A lower bound worked in full for HSiO⁺ with O–Si–H at 135°, (4e, 4o)

The model geometry is linear, with these bond lengths in Å: Si–O 1.50; Si–H 1.49. From there the angle O–Si–H is set to 135°. H is the Coulomb Hamiltonian of 4 electrons in the 4 natural orbitals of a ¹A′ CASSCF/cc-pVDZ solution, with 9 inner orbitals (8 a′, 1 a″) kept full.

Orbitals (Cs labels; main atomic weights):
1 (a″): π(Si–O); O 2p 79%, Si 3p 19%
2 (a′): in-plane π(Si–O); O 2p 66%, Si 3p 22%
3 (a′): in-plane π*(Si–O); Si 3p 44%, O 2p 32%
4 (a″): π*(Si–O); Si 3p 66%, O 2p 19%, non-valence 15%

With E_pq = Σ_σ a†_pσ a_qσ, and leaving out the constant energy of the nuclei and inner orbitals, H = Σ h_pq E_pq + ½ Σ (pq|rs)(E_pq E_rs − δ_qr E_ps). The integrals below, rounded to whole millihartrees (mEh), define this finite model, whose lower bounds say nothing about the continuum. Those not related to them by permutation symmetry are zero.
h₁₁ = −2425, h₂₂ = −2359, h₃₃ = −1885, h₄₄ = −1711, h₁₄ = −439, h₂₃ = −470
(11|11) = 621, (22|22) = 554, (33|33) = 509, (44|44) = 482, (11|22) = 528, (11|33) = 474, (11|44) = 512, (22|33) = 507, (22|44) = 461, (33|44) = 445
(12|12) = 27, (13|13) = 18, (14|14) = 157, (23|23) = 183, (24|24) = 25, (34|34) = 29
(11|14) = 179, (11|23) = 166, (12|13) = 10, (12|24) = 3, (12|34) = 22, (13|24) = 18, (13|34) = 2, (14|22) = 125, (14|23) = 133, (14|33) = 94, (14|44) = 101, (22|23) = 139, (23|33) = 82, (23|44) = 89, (24|34) = −8

Enclose its lowest singlet energy E by a trial state and a certificate short enough to check.

Energy bounds are rounded outwards (lower ones down, upper ones up), and floors on eigenvalues and the certificate's constant are rounded down. Gaps come from the printed energies.

The determinant Φ with occupations |2200⟩ has E₀ = 2h₁₁ + 2h₂₂ + (11|11) + (22|22) + 4(11|22) − 2(12|12) = −6335. These orthogonal functions have its spin:
E₃₂E₄₁Φ, with squared norm 4 and coupling to Φ −2(13|24) + 4(14|23) = 496
E₃₂²Φ/2, with coupling to Φ (23|23) = 183, lies −2h₂₂ + 2h₃₃ − (22|22) + (33|33) − 4(11|22) + 4(11|33) + 2(12|12) − 2(13|13) = 705 above it
E₄₁²Φ/2, with coupling to Φ (14|14) = 157
E₃₁²E₄₂²Φ/4, with coupling to Φ 0
On Φ and these, H − E₀ has the lower triangle [0; 496, 4690; 183, 488, 705; 157, 488, 0, 1025; 0, 496, 157, 183, 1856]. The coefficients 1, −0.07, −0.19, −0.12, 0.05 give E ≤ −6335 − 96.3003/1.0726 ≤ −6424.78. Full CI, which is numerically exact, gives E ≤ −6429.769, so the correlation energy E₀ − E is 94.769 mEh.

On 4 electrons, H is a sum over pairs of K = (h + h′)/3 + v, where h and h′ act on the pair's two electrons and v is their repulsion. A singlet has on average 3 singlet and 3 triplet pairs. Each costs at least K's lowest eigenvalue for its spin (the D condition). The normalized pair 11 has 2×(−2425)/3 + 621 = −995.7, and 12 has (−2425 − 2359)/3 + 528 ± 27. Here are K's blocks, as rounded lower triangles, each with a floor on its eigenvalues that was proved by exact elimination.
Singlet 11, 14, 22, 23, 33, 44: [−995.7; 46.2, −709.7; 27.0, 4.2, −1018.7; 14.1, 40.0, −25.0, −724.7; 18.0, 2.8, 183.0, −105.6, −747.7; 157.0, −64.1, 25.0, −11.3, 29.0, −658.7] ≥ −1115.3
Singlet 12, 13, 24, 34: [−1039.7; 19.3, −944.7; −18.3, 155.0, −870.7; 151.0, −50.3, −75.7, −724.7] ≥ −1113.4
Triplet 12, 13, 24, 34: [−1093.7; −0.7, −980.7; 24.3, −111.0, −920.7; −115.0, 54.3, −59.7, −782.7] ≥ −1135.3
Triplet 14, 23: [−1023.7; 4.0, −1090.7] ≥ −1091.0
So E ≥ −3×1115.3 − 3×1135.3 = −6751.8, a gap of 340% of the correlation energy.

Holes give the Q condition. The full shell has the Fock elements F₁₁ = −2425 + 621 + 2×528 − 27 + 2×474 − 18 + 2×512 − 157 = 1022, F₂₂ = −2359 + 554 + 2×528 − 27 + 2×507 − 183 + 2×461 − 25 = 952, F₃₃ = −1885 + 509 + 2×474 − 18 + 2×507 − 183 + 2×445 − 29 = 1246, F₄₄ = −1711 + 482 + 2×512 − 157 + 2×461 − 25 + 2×445 − 29 = 1396, F₁₄ = 274 and F₂₃ = 259, and the energy tr(h + F) = −3764. Its 4 holes have −F for h and the same repulsion, and form 3 singlet and 3 triplet pairs.
Singlet 11, 14, 22, 23, 33, 44: [−60.3; 124.0, −137.0; 27.0, 4.2, −80.7; 14.1, 40.0, 74.5, −42.7; 18.0, 2.8, 183.0, −6.1, −321.7; 157.0, 13.7, 25.0, −11.3, 29.0, −448.7] ≥ −509.4
Singlet 12, 13, 24, 34: [−103.0; 89.7, −264.0; 36.7, 155.0, −296.7; 151.0, 4.7, −5.3, −406.7] ≥ −473.9
Triplet 12, 13, 24, 34: [−157.0; 69.7, −300.0; −30.7, −111.0, −346.7; −115.0, −0.7, 10.7, −464.7] ≥ −506.7
Triplet 14, 23: [−451.0; 4.0, −408.7] ≥ −451.4
So E ≥ −3764 − 3×509.4 − 3×506.7 = −6812.3, a gap of 404%.

Subtracting squares first does better. Let γ_pq = ⟨E_pq⟩ and Γ_pq,rs = Σ_στ ⟨a†_pσ a†_qτ a_sτ a_rσ⟩ = Γ_qp,sr = Γ_rs,pq in a real state, so that ⟨H⟩ = Σ h_pq γ_pq + ½ Σ (pr|qs) Γ_pq,rs. ‖B‖² is ⟨B†B⟩ summed over any spin components, and P†_pq = a†_p↑a†_q↓ + a†_q↑a†_p↓ (one term if p = q).
s₁ = ‖E₁₄ + 0.61E₂₃ + 0.32E₃₂ + 0.26E₄₁‖² = 0.0676γ₁₁ + 0.1024γ₂₂ + 0.3721γ₃₃ + γ₄₄ + 1.0676Γ₁₄,₄₁ + 0.4745Γ₂₃,₃₂ + 0.52Γ₁₁,₄₄ + 0.9572Γ₁₂,₄₃ + 1.3864Γ₁₃,₄₂ + 0.3904Γ₂₂,₃₃
s₂ = ‖E₂₃ − 0.4E₄₄ + 0.23E₃₂ + 0.18E₄₁‖² = 0.0324γ₁₁ + 0.0529γ₂₂ + γ₃₃ + 0.16γ₄₄ − 0.144γ₁₄ + 0.0324Γ₁₄,₄₁ + 1.0529Γ₂₃,₃₂ + 0.16Γ₄₄,₄₄ + 0.36Γ₁₂,₄₃ + 0.0828Γ₁₃,₄₂ − 0.144Γ₁₄,₄₄ + 0.46Γ₂₂,₃₃ − 0.984Γ₂₄,₃₄
s₃ = ‖P†₁₁ + 0.56P†₁₄ + 0.13P†₂₃‖² = 1.661 − 1.3136γ₁₁ − 0.0169γ₂₂ − 0.0169γ₃₃ − 0.3136γ₄₄ − 1.12γ₁₄ + 0.5Γ₁₁,₁₁ + 0.3136Γ₁₄,₁₄ + 0.3136Γ₁₄,₄₁ + 0.0169Γ₂₃,₂₃ + 0.0169Γ₂₃,₃₂ + 1.12Γ₁₁,₁₄ + 0.26Γ₁₁,₂₃ + 0.1456Γ₁₄,₂₃ + 0.1456Γ₁₄,₃₂
s₄ = ‖P†₁₂ + 0.74P†₁₃ + 0.13P†₃₄‖² = 3.129 − 1.5476γ₁₁ − γ₂₂ − 0.5645γ₃₃ − 0.0169γ₄₄ − 0.1924γ₁₄ − 1.48γ₂₃ + Γ₁₂,₁₂ + Γ₁₂,₂₁ + 0.5476Γ₁₃,₁₃ + 0.5476Γ₁₃,₃₁ + 0.0169Γ₃₄,₃₄ + 0.0169Γ₃₄,₄₃ + 1.48Γ₁₂,₁₃ + 1.48Γ₁₂,₃₁ + 0.26Γ₁₂,₃₄ + 0.26Γ₁₂,₄₃ + 0.1924Γ₁₃,₃₄ + 0.1924Γ₁₃,₄₃
s₅ = ‖P†₁₁ + 0.18P†₄₄ + 0.17P†₂₂ + 0.06P†₃₃‖² = 1.0649 − γ₁₁ − 0.0289γ₂₂ − 0.0036γ₃₃ − 0.0324γ₄₄ + 0.5Γ₁₁,₁₁ + 0.01445Γ₂₂,₂₂ + 0.0018Γ₃₃,₃₃ + 0.0162Γ₄₄,₄₄ + 0.17Γ₁₁,₂₂ + 0.06Γ₁₁,₃₃ + 0.18Γ₁₁,₄₄ + 0.0102Γ₂₂,₃₃ + 0.0306Γ₂₂,₄₄ + 0.0108Γ₃₃,₄₄
s₆ = ‖E₂₄ + 0.62E₃₄ + 0.34E₂₁‖² = 0.1156γ₁₁ + 1.3844γ₄₄ + 0.68γ₁₄ + 0.1156Γ₁₂,₂₁ + Γ₂₄,₄₂ + 0.3844Γ₃₄,₄₃ + 0.68Γ₁₂,₂₄ + 0.4216Γ₁₃,₂₄ + 1.24Γ₂₄,₄₃
s₇ = ‖E₂₁ − 0.84E₂₄ + 0.81E₃₄‖² = γ₁₁ + 1.3617γ₄₄ − 1.68γ₁₄ + Γ₁₂,₂₁ + 0.7056Γ₂₄,₄₂ + 0.6561Γ₃₄,₄₃ − 1.68Γ₁₂,₂₄ + 1.62Γ₁₃,₂₄ − 1.3608Γ₂₄,₄₃
s₈ = ‖P†₁₃ − 0.71P†₁₂ − 0.19P†₃₄‖² = 3.0804 − 1.5041γ₁₁ − 0.5041γ₂₂ − 1.0361γ₃₃ − 0.0361γ₄₄ + 0.38γ₁₄ + 1.42γ₂₃ + 0.5041Γ₁₂,₁₂ + 0.5041Γ₁₂,₂₁ + Γ₁₃,₁₃ + Γ₁₃,₃₁ + 0.0361Γ₃₄,₃₄ + 0.0361Γ₃₄,₄₃ − 1.42Γ₁₂,₁₃ − 1.42Γ₁₂,₃₁ + 0.2698Γ₁₂,₃₄ + 0.2698Γ₁₂,₄₃ − 0.38Γ₁₃,₃₄ − 0.38Γ₁₃,₄₃
s₉ = ‖P†₂₂ + 0.24P†₃₃ − 0.2P†₁₁ + 0.07P†₄₄‖² = 1.1025 − 0.04γ₁₁ − γ₂₂ − 0.0576γ₃₃ − 0.0049γ₄₄ + 0.02Γ₁₁,₁₁ + 0.5Γ₂₂,₂₂ + 0.0288Γ₃₃,₃₃ + 0.00245Γ₄₄,₄₄ − 0.2Γ₁₁,₂₂ − 0.048Γ₁₁,₃₃ − 0.014Γ₁₁,₄₄ + 0.24Γ₂₂,₃₃ + 0.07Γ₂₂,₄₄ + 0.0168Γ₃₃,₄₄

In ⟨H⟩ − 207s₁ − 101s₂ − 87.9s₃ − 37.6s₄ − 167s₅ − 50.2s₆ − 13s₇ − 24s₈ − 29s₉, these coefficients change:
constant: −1.661×87.9 − 3.129×37.6 − 1.0649×167 − 3.0804×24 − 1.1025×29 ≥ −547.4
γ₁₁: −2425 − 0.0676×207 − 0.0324×101 + 1.3136×87.9 + 1.5476×37.6 + 167 − 0.1156×50.2 − 13 + 1.5041×24 + 0.04×29 ≈ −2083.16
γ₂₂: −2359 − 0.1024×207 − 0.0529×101 + 0.0169×87.9 + 37.6 + 0.0289×167 + 0.5041×24 + 29 ≈ −2300.53
γ₃₃: −1885 − 0.3721×207 − 101 + 0.0169×87.9 + 0.5645×37.6 + 0.0036×167 + 1.0361×24 + 0.0576×29 ≈ −2013.18
γ₄₄: −1711 − 207 − 0.16×101 + 0.3136×87.9 + 0.0169×37.6 + 0.0324×167 − 1.3844×50.2 − 1.3617×13 + 0.0361×24 + 0.0049×29 ≈ −1986.74
γ₁₄: −878 + 0.144×101 + 1.12×87.9 + 0.1924×37.6 − 0.68×50.2 + 1.68×13 − 0.38×24 ≈ −779.19
γ₂₃: −940 + 1.48×37.6 − 1.42×24 ≈ −918.43
Γ₁₁,₁₁: 310.5 − 0.5×87.9 − 0.5×167 − 0.02×29 = 182.47
Γ₁₂,₁₂: 528 − 37.6 − 0.5041×24 ≈ 478.3
Γ₁₂,₂₁: 27 − 37.6 − 0.1156×50.2 − 13 − 0.5041×24 ≈ −41.5
Γ₁₃,₁₃: 474 − 0.5476×37.6 − 24 ≈ 429.41
Γ₁₃,₃₁: 18 − 0.5476×37.6 − 24 ≈ −26.59
Γ₁₄,₁₄: 512 − 0.3136×87.9 ≈ 484.43
Γ₁₄,₄₁: 157 − 1.0676×207 − 0.0324×101 − 0.3136×87.9 ≈ −94.83
Γ₂₂,₂₂: 277 − 0.01445×167 − 0.5×29 ≈ 260.09
Γ₂₃,₂₃: 507 − 0.0169×87.9 ≈ 505.51
Γ₂₃,₃₂: 183 − 0.4745×207 − 1.0529×101 − 0.0169×87.9 ≈ −23.05
Γ₂₄,₄₂: 25 − 50.2 − 0.7056×13 ≈ −34.37
Γ₃₃,₃₃: 254.5 − 0.0018×167 − 0.0288×29 ≈ 253.36
Γ₃₄,₃₄: 445 − 0.0169×37.6 − 0.0361×24 ≈ 443.5
Γ₃₄,₄₃: 29 − 0.0169×37.6 − 0.3844×50.2 − 0.6561×13 − 0.0361×24 ≈ −0.33
Γ₄₄,₄₄: 241 − 0.16×101 − 0.0162×167 − 0.00245×29 ≈ 222.06
Γ₁₁,₁₄: 358 − 1.12×87.9 ≈ 259.55
Γ₁₁,₂₂: 27 − 0.17×167 + 0.2×29 = 4.41
Γ₁₁,₂₃: 20 − 0.26×87.9 ≈ −2.85
Γ₁₁,₃₃: 18 − 0.06×167 + 0.048×29 ≈ 9.37
Γ₁₁,₄₄: 157 − 0.52×207 − 0.18×167 + 0.014×29 ≈ 19.71
Γ₁₂,₁₃: 332 − 1.48×37.6 + 1.42×24 ≈ 310.43
Γ₁₂,₂₄: 6 − 0.68×50.2 + 1.68×13 ≈ −6.3
Γ₁₂,₃₁: 20 − 1.48×37.6 + 1.42×24 ≈ −1.57
Γ₁₂,₃₄: 36 − 0.26×37.6 − 0.2698×24 ≈ 19.75
Γ₁₂,₄₃: 266 − 0.9572×207 − 0.36×101 − 0.26×37.6 − 0.2698×24 ≈ 15.25
Γ₁₃,₂₄: 44 − 0.4216×50.2 − 1.62×13 ≈ 1.78
Γ₁₃,₃₄: 4 − 0.1924×37.6 + 0.38×24 ≈ 5.89
Γ₁₃,₄₂: 266 − 1.3864×207 − 0.0828×101 ≈ −29.35
Γ₁₃,₄₃: 188 − 0.1924×37.6 + 0.38×24 ≈ 189.89
Γ₁₄,₂₃: 44 − 0.1456×87.9 ≈ 31.2
Γ₁₄,₃₂: 36 − 0.1456×87.9 ≈ 23.2
Γ₁₄,₄₄: 202 + 0.144×101 ≈ 216.54
Γ₂₂,₃₃: 183 − 0.3904×207 − 0.46×101 − 0.0102×167 − 0.24×29 ≈ 47.06
Γ₂₂,₄₄: 25 − 0.0306×167 − 0.07×29 ≈ 17.86
Γ₂₄,₃₄: 178 + 0.984×101 ≈ 277.38
Γ₂₄,₄₃: −16 − 1.24×50.2 + 1.3608×13 ≈ −60.56
Γ₃₃,₄₄: 29 − 0.0108×167 − 0.0168×29 ≈ 26.71
Sharing each, unrounded, among its equal moments gives new integrals, and a new K.
Singlet 11, 14, 22, 23, 33, 44: [−1023.83; −0.13, −967.03; 4.41, 4.24, −1013.51; −2.02, 27.20, −19.90, −955.44; 9.37, 2.83, 47.06, −100.51, −835.39; 19.71, −30.54, 17.86, −11.31, 26.71, −880.37] ≥ −1027.18
Singlet 12, 13, 24, 34: [−1024.43; 1.36, −962.62; −8.01, −13.79, −1002.46; 17.50, −31.98, −44.66, −890.13] ≥ −1027.26
Triplet 12, 13, 24, 34: [−941.43; 2.93, −909.44; 1.72, 15.56, −933.72; 2.25, 37.86, 15.90, −889.48] ≥ −941.87
Triplet 14, 23: [−777.37; 4.00, −909.34] ≥ −909.47
So E ≥ −547.4 − 3×1027.26 − 3×941.87 = −6454.79, a gap of 26%, and with the short trial state −6454.79 ≤ E ≤ −6424.78.

What each square buys, with the weights optimized afresh each time:
square | E ≥ with those up to it | E ≥ with all but it
s₁ | −6575.9 | −6695
s₂ | −6562.2 | −6487.9
s₃ | −6545.0 | −6502.9
s₄ | −6518.7 | −6498.8
s₅ | −6495.2 | −6506.7
s₆ | −6483.4 | −6490.5
s₇ | −6468.7 | −6473.8
s₈ | −6462.7 | −6468.7
s₉ | −6454.4 | −6462.7

A semidefinite program over all squares of aa, a†a† and a†a (DQG) certifies −6433.60 (a gap of 4.0%, in 0.04 s). Adding T1 and T2′, the sums of two squares of cubic operators whose three-electron terms cancel, gives −6430.593 (a gap of 0.87%, in 0.1 s).